Density-matrix bounds for hydrogen selenide (H₂Se) as the Se–H1 bond stretches, (8e, 6o)

The model geometry is C2v, with these bond lengths in Å: each Se–H 1.47. Angle: H1–Se–H2 91°. From there Se–H1 is set to r = 1.2, 1.47, 1.8, 2.1, 2.5, 2.9 and 3.7 Å, the pieces moving rigidly. At each point H is the Coulomb Hamiltonian of 8 electrons in the 6 natural orbitals of a ¹A′ CASSCF/cc-pVDZ solution, with 14 inner orbitals (10 a′, 4 a″) kept full. This finite model is defined by its integrals in double precision, and its lower bounds say nothing about the continuum.

Orbitals at 1.47 Å (Cs labels; main atomic weights):
1 (a″): Se 4pπ
2 (a′): on Se; Se 4s 86%, H 1s 11%
3 (a′): σ(Se–H); Se 4p 65%, H 1s 34%
4 (a′): σ(Se–H); Se 4p 49%, H 1s 49%
5 (a′): σ*(Se–H); Se 4p 50%, H 1s 48%
6 (a′): σ*(Se–H); H 1s 50%, Se 4p 32%

E(r) is H's lowest singlet eigenvalue, in millihartree (mEh) from −2400.970 hartree. The correlation energy will mean its depth below the restricted Hartree–Fock solution of H that is reached from Φ, the closed-shell determinant of these orbitals with most weight in that state. How do the lower bounds hold up along this path, and do MP2 or coupled cluster fall below them?

Energy bounds are rounded outwards (lower ones down, upper ones up), and MP2, CCSD and CCSD(T) energies towards E. The bounds' gaps, and the percentages that follow, come from the printed numbers.

⟨H⟩ is linear in the one- and two-electron density matrices (the moments), so its minimum under conditions that every state obeys is a lower bound, here certified in interval arithmetic. The minimizing moments are called the optimum. With annihilators a, occupations n = a†a and their total N, ⟨B†B⟩ ≥ 0 for any linear combination B of monomials aa (D), a†a† (Q) or a†a (G). For aaa (T1) or a†aa (T2), the three-electron terms cancel in ⟨B†B + BB†⟩ ≥ 0. The moments are spin-invariant, and obey the sum rules ⟨X(N − 8)⟩ = ⟨XS_z⟩ = 0 for X = 1 or a†a.

Full CI gives the trial state Ψ (¹A′), which is numerically exact, so the gaps below are the lower bounds' own slack.
r | natural occupations | weight of Φ | correlation energy | E ≤
1.2 Å | 2.00 2.00 1.99 1.97 0.03 0.02 | 0.98 | 32.0 | 13.869
1.47 Å | 2.00 2.00 1.97 1.97 0.04 0.03 | 0.97 | 36.9 | −37.373
1.8 Å | 2.00 2.00 1.97 1.93 0.07 0.03 | 0.95 | 47.4 | −15.135
2.1 Å | 2.00 2.00 1.97 1.85 0.15 0.03 | 0.91 | 61.9 | 18.011
2.5 Å | 2.00 2.00 1.97 1.67 0.33 0.03 | 0.82 | 89.6 | 50.860
2.9 Å | 2.00 2.00 1.97 1.45 0.55 0.03 | 0.71 | 123 | 67.346
3.7 Å | 2.00 2.00 1.97 1.16 0.84 0.03 | 0.57 | 181 | 76.079

Lower bounds, with each gap as a share of the correlation energy:
r | DQ | DQG | DQG+T1 | DQG+T1+T2
1.2 Å | −2.90 (52%) | 12.777 (3.4%) | 13.259 (1.9%) | 13.864 (0.016%)
1.47 Å | −51.70 (39%) | −38.488 (3.0%) | −37.920 (1.5%) | −37.378 (0.014%)
1.8 Å | −34.97 (42%) | −16.654 (3.2%) | −15.831 (1.5%) | −15.141 (0.013%)
2.1 Å | −2.6 (33%) | 16.191 (2.9%) | 17.192 (1.3%) | 18.002 (0.015%)
2.5 Å | 29.0 (24%) | 48.931 (2.2%) | 49.990 (0.97%) | 50.850 (0.011%)
2.9 Å | 43.3 (20%) | 65.545 (1.5%) | 66.573 (0.63%) | 67.339 (0.0057%)
3.7 Å | 49.9 (14%) | 74.605 (0.81%) | 75.493 (0.32%) | 76.076 (0.0017%)
mean seconds | 0.03 | 0.06 | 0.1 | 0.6

Next is the DQG optimum, uncertified. An eigenvalue is the least value of a condition's mean square over B with coefficients of norm 1 (– if above −10⁻⁵).
r | DQG gap | largest difference from Ψ's occupations | T1 eigenvalue | T2 eigenvalue | gap closed by T1
1.2 Å | 1.092 | 0.0016 | −0.00091 | −0.0020 | 44%
1.47 Å | 1.115 | 0.0021 | −0.00093 | −0.0023 | 51%
1.8 Å | 1.519 | 0.0029 | −0.0016 | −0.0035 | 54%
2.1 Å | 1.820 | 0.0031 | −0.0024 | −0.0051 | 55%
2.5 Å | 1.929 | 0.0030 | −0.0039 | −0.0072 | 55%
2.9 Å | 1.801 | 0.0066 | −0.0048 | −0.0082 | 57%
3.7 Å | 1.474 | 0.0072 | −0.0054 | −0.0094 | 60%

At 1.47 Å, Ψ has the leading weights |222200⟩ 0.969, |221111⟩ 0.012, |222020⟩ 0.0065 (digits are occupations of that point's natural orbitals, in order). The DQG optimum violates T2, for example on orbitals 3, 4 [σ(Se–H)] and 5, 6 [σ*(Se–H)]. Take B₁ = a†₅↓a₆↑a₄↑ and B₂ = a†₆↓a₆↑a₃↑ (braces are anticommutators).
rounded mean of | Ψ | DQG
{B₁†, B₁} = n₄↑(1−n₅↓)n₆↑ + (1−n₄↑)n₅↓(1−n₆↑) = n₅↓ − n₄↑n₅↓ + n₄↑n₆↑ − n₅↓n₆↑ | 0.0105 | 0.0114
{B₂†, B₂} = n₃↑n₆↑(1−n₆↓) + (1−n₃↑)(1−n₆↑)n₆↓ | 0.0063 | 0.0050
{B₁†, B₂} = −[n₆↑ + (1−n₆↑)]a†₄↑a†₆↓a₅↓a₃↑ = −a†₄↑a†₆↓a₅↓a₃↑ | −0.0076 | −0.0082
In the last column the cross term's size exceeds the Cauchy–Schwarz limit √(0.0114×0.0050) = 0.0075. For B = 2B₁ + 3B₂, ⟨B†B + BB†⟩ = 4×0.0114 + 9×0.0050 − 12×0.0082 = −0.0078, against 0.0075 in Ψ. Alone, this 2×2 block gives E ≥ −38.385, closing 9.2% of the gap.

That optimum also violates T1, for example on orbitals 3, 4 [σ(Se–H)] and 6 [σ*(Se–H)]. Take B₁ = a₆↑a₄↓a₄↑ and B₂ = a₆↑a₃↓a₃↑.
rounded mean of | Ψ | DQG
{B₁†, B₁} = n₄↑n₄↓n₆↑ + (1−n₄↑)(1−n₄↓)(1−n₆↑) = 1 − n₄↑ − n₄↓ − n₆↑ + n₄↑n₄↓ + n₄↑n₆↑ + n₄↓n₆↑ | 0.0105 | 0.0113
{B₂†, B₂} = n₃↑n₃↓n₆↑ + (1−n₃↑)(1−n₃↓)(1−n₆↑) | 0.0072 | 0.0046
{B₁†, B₂} = [n₆↑ + (1−n₆↑)]a†₄↑a†₄↓a₃↓a₃↑ = a†₄↑a†₄↓a₃↓a₃↑ | 0.0078 | 0.0078
In the last column the cross term's size exceeds the Cauchy–Schwarz limit √(0.0113×0.0046) = 0.0072. For B = 2B₁ − 3B₂, ⟨B†B + BB†⟩ = 4×0.0113 + 9×0.0046 − 12×0.0078 = −0.0070, against 0.0132 in Ψ. Alone, this 2×2 block gives E ≥ −38.430, closing 5.2% of the gap.

At 2.5 Å, where the DQG gap is largest in mEh, Ψ has the leading weights |222200⟩ 0.821, |222020⟩ 0.162, |220202⟩ 0.012. The DQG optimum violates T2, for example on orbitals 3 [σ(Se–H2)], 4 [σ(Se–H1)], 5 [σ*(Se–H1)] and 6 [σ*(Se–H2)]. Take B₁ = a†₆↓a₅↑a₃↑ and B₂ = a†₆↓a₆↑a₄↑.
rounded mean of | Ψ | DQG
{B₁†, B₁} = n₃↑n₅↑(1−n₆↓) + (1−n₃↑)(1−n₅↑)n₆↓ = n₆↓ + n₃↑n₅↑ − n₃↑n₆↓ − n₅↑n₆↓ | 0.1741 | 0.1709
{B₂†, B₂} = n₄↑n₆↑(1−n₆↓) + (1−n₄↑)(1−n₆↑)n₆↓ | 0.0007 | −0.0001
{B₁†, B₂} = [(1−n₆↓) + n₆↓]a†₃↑a†₅↑a₆↑a₄↑ = a†₃↑a†₅↑a₆↑a₄↑ | −0.0065 | −0.0131
The last column's −0.0001 for B₂ is already impossible, and the cross term makes it worse. For B = B₁ + 8B₂, ⟨B†B + BB†⟩ = 0.1709 − 64×0.0001 − 16×0.0131 = −0.0451, against 0.1149 in Ψ. Alone, this 2×2 block gives E ≥ 49.081, closing 7.8% of the gap.

That optimum also violates T1, for example on orbitals 3 [σ(Se–H2)], 4 [σ(Se–H1)], 5 [σ*(Se–H1)] and 6 [σ*(Se–H2)]. Take B₁ = a₆↓a₆↑a₄↑ and B₂ = a₆↓a₅↑a₃↑.
rounded mean of | Ψ | DQG
{B₁†, B₁} = n₄↑n₆↑n₆↓ + (1−n₄↑)(1−n₆↑)(1−n₆↓) = 1 − n₄↑ − n₆↑ − n₆↓ + n₄↑n₆↑ + n₄↑n₆↓ + n₆↑n₆↓ | 0.1742 | 0.1719
{B₂†, B₂} = n₃↑n₅↑n₆↓ + (1−n₃↑)(1−n₅↑)(1−n₆↓) | 0.0010 | 0.0005
{B₁†, B₂} = [n₆↓ + (1−n₆↓)]a†₄↑a†₆↑a₅↑a₃↑ = a†₄↑a†₆↑a₅↑a₃↑ | −0.0065 | −0.0131
In the last column the cross term's size exceeds the Cauchy–Schwarz limit √(0.1719×0.0005) = 0.0093. For B = B₁ + 10B₂, ⟨B†B + BB†⟩ = 0.1719 + 100×0.0005 − 20×0.0131 = −0.0401, against 0.1442 in Ψ. Alone, this 2×2 block gives E ≥ 48.948, closing 0.9% of the gap.

At 3.7 Å, Ψ has the leading weights |222200⟩ 0.568, |222020⟩ 0.415, |220202⟩ 0.0083. The DQG optimum violates T2, for example on orbitals 4 [σ(Se–H1)], 5 [σ*(Se–H1)] and 6 [σ*(Se–H2)]. Take B₁ = a†₆↓a₆↑a₄↑ and B₂ = a†₆↓a₆↑a₅↑.
rounded mean of | Ψ | DQG
{B₁†, B₁} = n₄↑n₆↑(1−n₆↓) + (1−n₄↑)(1−n₆↑)n₆↓ = n₆↓ + n₄↑n₆↑ − n₄↑n₆↓ − n₆↑n₆↓ | 0.0004 | −0.0001
{B₂†, B₂} = n₅↑n₆↑(1−n₆↓) + (1−n₅↑)(1−n₆↑)n₆↓ | 0.0003 | −0.0001
{B₁†, B₂} = [n₆↑(1−n₆↓) − (1−n₆↑)n₆↓]a†₄↑a₅↑ = (n₆↑ − n₆↓)a†₄↑a₅↑ | 0.0000 | 0.0015
The last column's −0.0001 for B₁ is already impossible, and the cross term makes it worse. For B = B₁ − B₂, ⟨B†B + BB†⟩ = −0.0001 − 0.0001 − 2×0.0015 = −0.0032, against 0.0007 in Ψ. Alone, this 2×2 block, the better of two tried, gives E ≥ 74.642, closing 2.5% of the gap.

MP2, CCSD (iterated from the CISD amplitudes) and CCSD(T) are floating-point values for the same H, on the restricted Hartree–Fock solution that Φ relaxes to. A value below a lower bound is marked with the first rung that shows it. A ? means that the printed bounds do not decide. Unmarked values lie above E.
r | HOMO–LUMO gap (hartree) | MP2 | CCSD | CCSD(T)
1.2 Å | 0.69 | 24.0 | 13.925 | 13.884
1.47 Å | 0.67 | −24.8 | −37.325 | −37.360
1.8 Å | 0.54 | 2.8 | −15.081 | −15.120
2.1 Å | 0.44 | 44.0 | 18.070 | 18.023
2.5 Å | 0.36 | 92.2 | 50.907 | 50.854 ?
2.9 Å | 0.28 | 124.8 | 67.354 | 67.305 < DQG+T1+T2
3.7 Å | 0.18 | 142.7 | 76.008 < DQG+T1+T2 | 75.982 < DQG+T1+T2
CCSD(T) is below this H's exact energy at 2.9 Å and 3.7 Å, at 3.7 Å by at least 76.076 − 75.982 = 0.094 mEh (0.052% of the correlation energy). CCSD is below this H's exact energy at 3.7 Å, by at least 76.076 − 76.008 = 0.068 mEh (0.038% of the correlation energy).

One point's lower bound and another's upper bound enclose E(3.7 Å) − E(1.47 Å), which the trial energies put at 113.452.
conditions | at least | at most | width over that
DQG | 74.605 − (−37.373) = 111.978 | 76.079 − (−38.488) = 114.567 | 2.3%
DQG+T1 | 75.493 − (−37.373) = 112.866 | 76.079 − (−37.920) = 113.999 | 1.0%
DQG+T1+T2 | 76.076 − (−37.373) = 113.449 | 76.079 − (−37.378) = 113.457 | 0.0071%
DQ proves that 1.47 Å is the lowest of these points in this orbital space.